A particle in a polyiamond of 44 triangles

·· ·· ·· ·· ·· ▲A ·· ▲B ·· ··
▲C ▼D ▲E ▼F ▲G ▼H ▲I ▼J ▲K ▼L
▼M ▲N ▼O ▲P ▼Q ▲R ▼S ▲T ▼U ▲V
▲W ▼X ▲Y ▼Z ▲a ▼b ▲c ▼d ▲e ▼f
▼g ▲h ▼i ▲j ▼k ▲l ▼m ▲n ·· ··
·· ▼o ▲p ▼q ·· ▼r ·· ·· ·· ··

These equilateral triangles of side 1 are joined along their common edges. Bound the lowest eigenvalue λ₁ of the continuum −∇² with hard walls. Then enclose the next levels.

Bounds are rounded outwards (lower ones down, upper ones up), and the tabulated levels μ are rounded down. Gaps and ratios come from the printed bounds.

The area is 11√3, so Faber–Krahn gives λ₁ ≥ 0.9535. Along the three lattice directions, chord lengths ℓ are at most (6, 5, 5) in a; (5, 5, 5) in P and Z; (6, 5, 4) in I, R, S, b and k. Each chord costs at least π²/ℓ², |∇ψ|² is 2/3 of the three squared derivatives' sum, and no triangle, listed or not, has a smaller Σ1/ℓ² than the first, so λ₁ ≥ (2π²/3)(1/36 + 1/25 + 1/25) ≥ 0.7091.

Crouzeix–Raviart functions are linear on each triangle and match only at edge midpoints. Their lowest level μ obeys μu = 16u − 4s, where s sums u over the other edges of an edge's two triangles. By Collatz–Wielandt, the largest s/u for any positive u on the 55 inner edges bounds μ from below:

edge | u | s | s/u ≤
AH | 25 | 46 + 46 = 92 | 3.680
BJ | 19 | 41 + 29 = 70 | 3.685
CD | 9 | 10 + 22 = 32 | 3.556
CM | 10 | 9 + 27 = 36 | 3.600
DE | 22 | 9 + 28 + 44 = 81 | 3.682
EF | 28 | 22 + 44 + 37 = 103 | 3.679
EO | 44 | 22 + 28 + 48 + 66 = 164 | 3.728
FG | 37 | 28 + 46 + 64 = 138 | 3.730
GH | 46 | 25 + 37 + 64 + 46 = 172 | 3.740
GQ | 64 | 37 + 46 + 77 + 80 = 240 | 3.750
HI | 46 | 25 + 46 + 41 + 60 = 172 | 3.740
IJ | 41 | 19 + 46 + 60 + 29 = 154 | 3.757
IS | 60 | 46 + 41 + 76 + 62 = 225 | 3.750
JK | 29 | 19 + 41 + 16 + 31 = 107 | 3.690
KL | 16 | 29 + 31 = 60 | 3.750
KU | 31 | 29 + 16 + 45 + 23 = 113 | 3.646
MN | 27 | 10 + 48 + 42 = 100 | 3.704
NO | 48 | 44 + 27 + 42 + 66 = 179 | 3.730
NX | 42 | 27 + 48 + 29 + 53 = 157 | 3.739
OP | 66 | 44 + 48 + 77 + 79 = 248 | 3.758
PQ | 77 | 64 + 66 + 79 + 80 = 289 | 3.754
PZ | 79 | 66 + 77 + 72 + 82 = 297 | 3.760
QR | 80 | 64 + 77 + 76 + 83 = 300 | 3.750
RS | 76 | 60 + 80 + 83 + 62 = 285 | 3.750
Rb | 83 | 80 + 76 + 83 + 73 = 312 | 3.760
ST | 62 | 60 + 76 + 45 + 52 = 233 | 3.759
TU | 45 | 31 + 62 + 52 + 23 = 168 | 3.734
Td | 52 | 62 + 45 + 56 + 32 = 195 | 3.750
UV | 23 | 31 + 45 + 10 = 86 | 3.740
Vf | 10 | 23 + 12 = 35 | 3.500
WX | 29 | 42 + 13 + 53 = 108 | 3.725
Wg | 13 | 29 + 18 = 47 | 3.616
XY | 53 | 42 + 29 + 72 + 56 = 199 | 3.755
YZ | 72 | 79 + 53 + 56 + 82 = 270 | 3.750
Yi | 56 | 53 + 72 + 37 + 48 = 210 | 3.750
Za | 82 | 79 + 72 + 83 + 73 = 307 | 3.744
ab | 83 | 83 + 82 + 73 + 73 = 311 | 3.747
ak | 73 | 82 + 83 + 55 + 52 = 272 | 3.727
bc | 73 | 83 + 83 + 56 + 52 = 274 | 3.754
cd | 56 | 52 + 73 + 52 + 32 = 209 | 3.733
cm | 52 | 73 + 56 + 41 + 25 = 195 | 3.750
de | 32 | 52 + 56 + 12 = 120 | 3.750
ef | 12 | 10 + 32 = 42 | 3.500
gh | 18 | 13 + 37 + 17 = 67 | 3.723
hi | 37 | 56 + 18 + 17 + 48 = 139 | 3.757
ho | 17 | 18 + 37 + 8 = 63 | 3.706
ij | 48 | 56 + 37 + 55 + 31 = 179 | 3.730
jk | 55 | 73 + 48 + 31 + 52 = 204 | 3.710
jq | 31 | 48 + 55 + 11 = 114 | 3.678
kl | 52 | 73 + 55 + 41 + 25 = 194 | 3.731
lm | 41 | 52 + 52 + 25 + 25 = 154 | 3.757
lr | 25 | 52 + 41 = 93 | 3.720
mn | 25 | 52 + 41 = 93 | 3.720
op | 8 | 17 + 11 = 28 | 3.500
pq | 11 | 31 + 8 = 39 | 3.546

So μ ≥ 16 − 4×297/79 = 76/79, from PZ. Liu's bound 1/λ₁ ≤ 1/μ + (0.1893h)² allows for what such functions miss on triangles of side h. With h = 1 it gives λ₁ ≥ 0.9299. From above, take a continuous piecewise linear ψ with these values on the lattice with h = 1/2, where dots lie on the wall:

                         ·       ·
                       ·   ·   ·   ·
     ·   ·   ·   ·   ·   3   ·   2   ·   ·   ·
   ·   3   5   7   8   8   8   6   4   2   ·
 ·   3   7  11  13  14  14  12   9   5   ·
   ·   5  11  16  18  18  16  13   8   4   ·
     ·   9  15  19  20  18  15  10   6   2   ·
   ·   6  12  17  19  18  15  10   5   2   ·
 ·   3   9  13  15  15  13   8   ·   ·   ·
   ·   4   8  10  10   8   6   3   ·
     ·   4   6   5   ·   3   ·   ·   ·
       ·   2   2   ·   ·   ·
         ·   ·   ·       ·

With Σψ² = 7578 and Σψψ′ = 20957 over neighbouring pairs, λ₁ ≤ 32(22734 − 20957)/(22734 + 20957) ≤ 1.302. On finer meshes, the same two methods give:

h | edges | μ | lower | upper | gap/upper | time
1/2 | 242 | 1.1375 | 1.126 | 1.290 | 13% | 20 ms
1/4 | 1012 | 1.17817 | 1.175 | 1.236 | 4.9% | 30 ms
1/8 | 4136 | 1.194 | 1.193 | 1.217 | 2.0% | 90 ms
1/16 | 16720 | 1.20053 | 1.2003 | 1.2098 | 0.79% | 1.9 s (also bounding λ₂ to λ₉)

The finest mesh also proves λ₂ ≥ ρ = 2.47. For a normalized trial state u of energy Λ < ρ and a field σ with div σ = −Λu, let η² = ∫|σ − ∇u|². Lehmann–Goerisch gives 1/λ₁ ≤ 1/Λ + ρη²/(Λ²(ρ − Λ)).

degree | triangles | η² | lower | upper Λ | gap/upper | time
2 | 176 | 0.018 | 1.183 | 1.218 | 2.9% | 20 ms
4 | 176 | 0.00446 | 1.1991 | 1.2078 | 0.72% | 40 ms
2 | 344, graded | 0.00232 | 1.2025 | 1.2071 | 0.38% | 30 ms
4 | 512, graded | 2.096×10⁻⁵ | 1.204990 | 1.20503100 | 0.0034% | 0.1 s

With λ₆ ≥ 6.54 and five trial states of degree 4, the matrix form of the same bound gives:

level | Liu, h = 1/16 | lower | upper | upper over λ₁'s
2 | 2.479 | 2.48739 | 2.48750 | 2.06
3 | 3.366 | 3.37864 | 3.37884 | 2.80
4 | 4.234 | 4.24536 | 4.24553 | 3.52
5 | 5.144 | 5.16223 | 5.16281 | 4.28